The magnetization curve of a spin-(½, ½, 2, ½) Heisenberg strip with four sites, two triangles and two pentagons per cell

Each cell n ∈ ℤ has spins aₙ, bₙ, cₙ and dₙ of lengths ½, ½, 2 and ½ (ħ = 1), and

H = H₀ − h Sᶻ_total, with H₀ = Σₙ [aₙ·bₙ + aₙ·cₙ + aₙ·dₙ + bₙ·cₙ + bₙ·aₙ₊₁ + cₙ·dₙ + dₙ·bₙ₊₁].

Bound M, the ground state's Sᶻ per cell, for h ≥ 0.

Bounds on energies, M and h are rounded outwards (lower ones down, upper ones up). Widths come from the printed bounds.

Let e(h) be the ground-state energy per cell. At h = 4, the translates of

K = 0.75 a₁·b₁ + 0.25 a₂·b₂ + a₁·c₁ + a₁·d₁ + b₁·c₁ + b₁·a₂ + c₁·d₁ + d₁·b₂ − 2.75 aᶻ₁ − 1.25 aᶻ₂ − 3.25 bᶻ₁ − 0.75 bᶻ₂ − 4 cᶻ₁ − 4 dᶻ₁

add up to H. The lowest sectors of K begin at −10.146 for total Sᶻ = 3/2 (26 states), −10.528 for 5/2 (16), −10.5335 for 7/2 (6) and −10 for 9/2 (1). So e(4) ≥ −10.534.

Below, L ≤ e comes in the same way from clusters of up to nine spins, with optimized weights. These are separate certificates, which are not printed, and L(4) = −10.397 improves on the bound from K. A matrix-product state with ⟨H₀⟩ ≤ ε and magnetization m (both rounded safely) gives e ≤ U = ε − hm, rounded up. Reversing all spins shows that M ≥ 0 for h > 0. A ground state at h is a trial state at h′, so (h′ − h)M ≤ U(h) − L(h′), and the best h′ on each side gives the last column. A cluster certificate proves M = 3.5 for h > 4.599.

h | ε | m | U | L | proved M
0 | −4.2656 | 0 | −4.2656 | −4.331 | within ±0.38
0.4 | −4.1518 | 0.5 | −4.3518 | −4.416 | 0.05 to 0.73
0.8 | −4.0613 | 0.6183 | −4.5559 | −4.643 | 0.34 to 1.06
1.2 | −3.6969 | 0.9882 | −4.8827 | −4.979 | 0.59 to 1.40
1.6 | −3.3024 | 1.2704 | −5.335 | −5.45 | 0.89 to 1.67
2 | −2.9022 | 1.5 | −5.9022 | −6.002 | 1.15 to 1.98
2.4 | −2.1211 | 1.8558 | −6.575 | −6.694 | 1.43 to 2.29
2.8 | −1.3047 | 2.1678 | −7.3745 | −7.499 | 1.71 to 2.51
3.2 | −0.3341 | 2.5 | −8.3341 | −8.401 | 2.08 to 2.58
3.6 | −0.3341 | 2.5 | −9.3341 | −9.379 | 2.33 to 2.66
4 | −0.3341 | 2.5 | −10.3341 | −10.397 | 2.41 to 2.89
4.4 | 1.7303 | 3 | −11.4697 | −11.49 | 2.68 to 3.33
4.8 | 4 | 3.5 | −12.8 | −12.8 | 3.5

The trial states stay at m ≈ 5/2 (5/7 of saturation) from h = 3.2 to 4, but with U − L up to 0.0669 there, M is held only loosely. The trial state at h = 3.2 has, averaged over n, ⟨aᶻₙ⟩ = 0.383, ⟨bᶻₙ⟩ = −0.112, ⟨cᶻₙ⟩ = 1.886, ⟨dᶻₙ⟩ = 0.343, ⟨aₙ·bₙ⟩ = −0.075, ⟨aₙ·cₙ⟩ = 0.675, ⟨aₙ·dₙ⟩ = 0.094, ⟨bₙ·cₙ⟩ = −0.754, ⟨bₙ·aₙ₊₁⟩ = −0.362, ⟨cₙ·dₙ⟩ = 0.492 and ⟨dₙ·bₙ₊₁⟩ = −0.405.

At h = 3.6, the rows 3.2 and 4 give (−8.401 + 9.3341)/0.4 ≤ M ≤ (−9.3341 + 10.397)/0.4. That interval depends on the cluster (a run of sites in the order a₁, b₁, c₁, d₁, a₂, …) as follows. The row a₁…b₂ beats the −10.534 of K on the same cluster, because K has simple weights in place of the optimal ones.

best of up to three clusters of each length, by the sum of both L | L(3.2) | L(4) | M(3.6) | width, as a part of saturation | time
a₁…b₂ | −8.623 | −10.455 | 1.77 to 2.81 | 30% | 0.06 s
d₁…b₃ | −8.457 | −10.428 | 2.19 to 2.74 | 16% | 0.1 s
c₁…b₃ | −8.456 | −10.428 | 2.19 to 2.74 | 16% | 0.4 s
first table (up to 9 spins) | −8.401 | −10.397 | 2.33 to 2.66 | 9.4% | 1 s

The rounded table can't prove an exactly flat plateau, but it limits how wide one can be. A state of magnetization M has ⟨H₀⟩ ≥ L + hM for every row of the first table. To be a ground state it must lie at or below every trial energy, which is possible only between the fields listed here for chosen values of M.

M | ⟨H₀⟩ ≥ | lowest h | highest h
1/2 | −4.216 | (−4.216 + 4.2656)/0.5 ≥ 0.09 | (−3.6969 + 4.216)/(0.9882 − 0.5) ≤ 1.07
3/2 | −3.002 | (−3.002 + 3.6969)/(1.5 − 0.9882) ≥ 1.35 | (−2.1211 + 3.002)/(1.8558 − 1.5) ≤ 2.48
5/2 | −0.379 | (−0.379 + 1.3047)/(2.5 − 2.1678) ≥ 2.78 | (1.7303 + 0.379)/(3 − 2.5) ≤ 4.22